Where Temple's bound loses for ¹A₁, ³B₂ and ¹B₂ in two electrons on charges 3/2, 1/2 and 3/2 (isosceles triangle with apex angle 90°, R = 1.25 bohr)

Two electrons move in the continuum around fixed point charges: X(1) and X(3) are each a distance R from X(2), at an angle of 90°, where R = 1.25. In atomic units Ĥ = h₁ + h₂ + 1/r₁₂, with h = −∇²/2 − (3/2)/r_X(1) − (1/2)/r_X(2) − (3/2)/r_X(3). Energies omit the Coulomb energy among the centres, 2·(3/4)/1.25 + (9/4)/1.768 ≈ 2.473. The point group is C2v, with X(1) at (0, 0.88, −0.13), X(2) at (0, 0, 0.76) and X(3) at (0, −0.88, −0.13). In each of the sectors ¹A₁ (totally symmetric), ³B₂ (transforming like y) and ¹B₂, the levels are E₀ ≤ E₁ ≤ …, with each multiplet counted once. How is a trial function's residual spread over kinetic energy, and what does weighting it gain?

Bounds are rounded outwards (lower ones and ρ down, upper ones up), and gaps and percentages come from the printed numbers. Gaps, w and w·m are rounded up, and shares of ‖r‖² down.

Certified lower bounds on the levels of h include −2.6245 (1a₁), −1.9129 (1b₂), −1.2556 (2a₁), −0.7398 (2b₂) and −0.6989 (3b₂). Their sums bound the levels of Ĥ, as the repulsion is positive. Bazley's projection, 1/r₁₂ ≥ (Q r₁₂ Q)⁻¹ with Q spanned by the pairs of 37 orbitals, restores part of it:

sector | some low configurations without repulsion | Bazley's E₀ ≥ | Bazley's E₁ ≥
¹A₁ | (1a₁)² −5.2490, 1a₁ 2a₁ −3.8801, (1b₂)² −3.8258 | −4.4810 | −3.3229
³B₂ | 1a₁ 1b₂ −4.5374, 1a₁ 2b₂ −3.3643, 1a₁ 3b₂ −3.3234 | −4.0100 | −3.0619
¹B₂ | 1a₁ 1b₂ −4.5374, 1a₁ 2b₂ −3.3643, 1a₁ 3b₂ −3.3234 | −3.6768 | −3.0426

For a normalized ψ of K symmetrized correlated Gaussians, λ = ⟨Ĥ⟩ is an upper bound and r = (Ĥ − λ)ψ is the residual. If λ < ρ ≤ E₁, then (Ĥ − E₀)(Ĥ − ρ) ≥ 0, which gives Temple's E₀ ≥ λ − ‖r‖²/(ρ − λ). Even with half its kinetic energy, h is certified to stay above −3.8. So with T the electrons' kinetic energy and any s > 0, Ĥ + c ≥ (T + s)/2 for c = 7.6 + s/2. Dividing the product by Ĥ + c discounts the residual's short wavelengths, and gives the weighted bound E₀ ≥ λ − μ(ρ + c)/(ρ − λ) for a certified μ ≥ 2⟨r|(T + s)⁻¹|r⟩. Both norms are rounded up far enough to cover the rounding of λ.

Both norms come from m(t) = ⟨r|exp(−tT)|r⟩, in which kinetic energies above about 1/t are damped: ‖r‖² = m(0), and μ must be at least 2∫exp(−st)m(t)dt over t > 0. That integrand is convex, so trapezoids overestimate it, and any μ ≥ Σ w·m will do. The weight w is exp(−st) times the lengths of the intervals beside t, with 2/s for the unbounded one. Each sector's first table has m for several bases, and that sum for the largest, all rounded up. Its second compares some smaller bases' gaps with their error, estimated by the height δ of their λ above the best one.

¹A₁ has ρ = −3.323, s = 2 and c = 8.6:

t | m, K = 16 | m, K = 64 | m, K = 256 | w | w·m
0 | 0.574 | 0.128 | 0.0221 | 5.00×10⁻⁶ | 1.11×10⁻⁷
5×10⁻⁶ | not computed | not computed | 0.000586 | 2.00×10⁻⁵ | 1.18×10⁻⁸
2×10⁻⁵ | not computed | 0.0242 | 0.000203 | 9.50×10⁻⁵ | 1.93×10⁻⁸
0.0001 | not computed | 0.00853 | 7.28×10⁻⁵ | 0.000480 | 3.50×10⁻⁸
0.0005 | 0.118 | 0.00253 | 2.88×10⁻⁵ | 0.00190 | 5.48×10⁻⁸
0.002 | 0.0592 | 0.000889 | 1.32×10⁻⁵ | 0.00947 | 1.26×10⁻⁷
0.01 | 0.0198 | 0.000265 | 4.41×10⁻⁶ | 0.0471 | 2.08×10⁻⁷
0.05 | 0.00459 | 6.24×10⁻⁵ | 9.59×10⁻⁷ | 0.172 | 1.65×10⁻⁷
0.2 | 0.000982 | 9.86×10⁻⁶ | 1.52×10⁻⁷ | 0.637 | 9.69×10⁻⁸
1 | 7.30×10⁻⁵ | 6.33×10⁻⁷ | 8.69×10⁻⁹ | 0.244 | 2.13×10⁻⁹

The sum is at most 8.30×10⁻⁷. With μ = 8.30×10⁻⁷ and λ = −4.45224304 the gap is 8.30×10⁻⁷·5.277/1.12924304 ≤ 0.00000388, against Temple's 0.0221/1.12924304 ≤ 0.0196. So E₀ ∈ [−4.45224692, −4.45224304].

K | λ | δ | ‖r‖² | μ | Temple gap/δ | weighted gap/δ
4 | −4.421 | 0.0312 | 1.98 | 0.0632 | 58 | 9.7
8 | −4.4453 | 0.00694 | 1.23 | 0.0154 | 158 | 10
16 | −4.4507 | 0.00154 | 0.574 | 0.00345 | 331 | 10
32 | −4.45204 | 0.000203 | 0.304 | 0.000517 | 1326 | 12
64 | −4.452223 | 2.00×10⁻⁵ | 0.128 | 5.20×10⁻⁵ | 5668 | 12

³B₂ has ρ = −3.062, s = 2 and c = 8.6:

t | m, K = 16 | m, K = 64 | m, K = 256 | w | w·m
0 | 0.713 | 0.112 | 0.0229 | 5.00×10⁻⁶ | 1.15×10⁻⁷
5×10⁻⁶ | not computed | not computed | 0.000429 | 2.00×10⁻⁵ | 8.58×10⁻⁹
2×10⁻⁵ | not computed | 0.0131 | 0.000182 | 9.50×10⁻⁵ | 1.73×10⁻⁸
0.0001 | not computed | 0.00510 | 6.85×10⁻⁵ | 0.000480 | 3.29×10⁻⁸
0.0005 | 0.124 | 0.00157 | 2.57×10⁻⁵ | 0.00190 | 4.89×10⁻⁸
0.002 | 0.0515 | 0.000545 | 1.26×10⁻⁵ | 0.00947 | 1.20×10⁻⁷
0.01 | 0.0175 | 0.000173 | 5.15×10⁻⁶ | 0.0471 | 2.43×10⁻⁷
0.05 | 0.00316 | 4.17×10⁻⁵ | 1.25×10⁻⁶ | 0.172 | 2.15×10⁻⁷
0.2 | 0.000507 | 5.69×10⁻⁶ | 1.87×10⁻⁷ | 0.637 | 1.20×10⁻⁷
1 | 3.70×10⁻⁵ | 3.15×10⁻⁷ | 1.07×10⁻⁸ | 0.244 | 2.62×10⁻⁹

The sum is at most 9.24×10⁻⁷. With μ = 9.24×10⁻⁷ and λ = −4.00255179 the gap is 9.24×10⁻⁷·5.538/0.94055179 ≤ 0.00000545, against Temple's 0.0229/0.94055179 ≤ 0.0244. So E₀ ∈ [−4.00255724, −4.00255179].

K | λ | δ | ‖r‖² | μ | Temple gap/δ | weighted gap/δ
4 | −3.978 | 0.0246 | 1.85 | 0.0436 | 82 | 11
8 | −3.9970 | 0.00555 | 1.17 | 0.0117 | 225 | 12
16 | −4.0014 | 0.00115 | 0.713 | 0.00279 | 660 | 14
32 | −4.00240 | 0.000152 | 0.317 | 0.000368 | 2218 | 14
64 | −4.002539 | 1.28×10⁻⁵ | 0.112 | 3.32×10⁻⁵ | 9303 | 15

¹B₂ has ρ = −3.043, s = 2 and c = 8.6:

t | m, K = 16 | m, K = 64 | m, K = 256 | w | w·m
0 | 0.645 | 0.133 | 0.0222 | 5.00×10⁻⁶ | 1.11×10⁻⁷
5×10⁻⁶ | not computed | not computed | 0.000987 | 2.00×10⁻⁵ | 1.98×10⁻⁸
2×10⁻⁵ | not computed | not computed | 0.000377 | 9.50×10⁻⁵ | 3.59×10⁻⁸
0.0001 | not computed | 0.0152 | 0.000135 | 0.000480 | 6.48×10⁻⁸
0.0005 | 0.197 | 0.00531 | 5.69×10⁻⁵ | 0.00190 | 1.09×10⁻⁷
0.002 | 0.111 | 0.00187 | 2.78×10⁻⁵ | 0.00947 | 2.64×10⁻⁷
0.01 | 0.0384 | 0.000542 | 1.01×10⁻⁵ | 0.0471 | 4.76×10⁻⁷
0.05 | 0.00767 | 0.000114 | 2.38×10⁻⁶ | 0.172 | 4.10×10⁻⁷
0.2 | 0.00137 | 1.91×10⁻⁵ | 3.76×10⁻⁷ | 0.637 | 2.40×10⁻⁷
1 | 0.000105 | 1.21×10⁻⁶ | 2.47×10⁻⁸ | 0.244 | 6.03×10⁻⁹

The sum is at most 1.74×10⁻⁶. With μ = 1.74×10⁻⁶ and λ = −3.6237618 the gap is 1.74×10⁻⁶·5.557/0.5807618 ≤ 0.0000167, against Temple's 0.0222/0.5807618 ≤ 0.0383. So E₀ ∈ [−3.6237785, −3.6237618].

K | λ | δ | ‖r‖² | μ | Temple gap/δ | weighted gap/δ
2 | −3.538 | 0.0858 | 2.68 | 0.146 | 63 | 19
4 | −3.585 | 0.0388 | 2.03 | 0.0736 | 97 | 19
8 | −3.611 | 0.0128 | 1.38 | 0.0251 | 190 | 19
16 | −3.6210 | 0.00276 | 0.645 | 0.00578 | 404 | 20
32 | −3.62335 | 0.000412 | 0.353 | 0.000926 | 1476 | 22

At most 2.72 m(t) of ‖r‖² can lie at kinetic energies T < 1/t, so the rest lies higher. That share is shown for the largest basis, using a lower bound on its ‖r‖². The table also gives the factors by which the error and the two norms fall as K grows, and the enclosure's width relative to the ionization energy (the ion's ground energy, from a separate trial function, less this level's upper bound: −2.624 + 4.452 = 1.828 for ¹A₁, −2.624 + 4.002 = 1.378 for ³B₂, −2.624 + 3.623 = 0.999 for ¹B₂).

sector | share of ‖r‖² | K | δ falls by | μ by | ‖r‖² by | width | seconds for the largest basis
¹A₁ | 1 − 2.72·0.000586/0.0220 ≥ 92% at T > 200000 | 16 → 64 | 77 | 66 | 4.5 | 0.00021% | 73
³B₂ | 1 − 2.72·0.000429/0.0228 ≥ 94% at T > 200000 | 16 → 64 | 90 | 84 | 6.4 | 0.00040% | 78
¹B₂ | 1 − 2.72·0.000987/0.0221 ≥ 87% at T > 200000 | 8 → 32 | 31 | 27 | 3.9 | 0.0017% | 74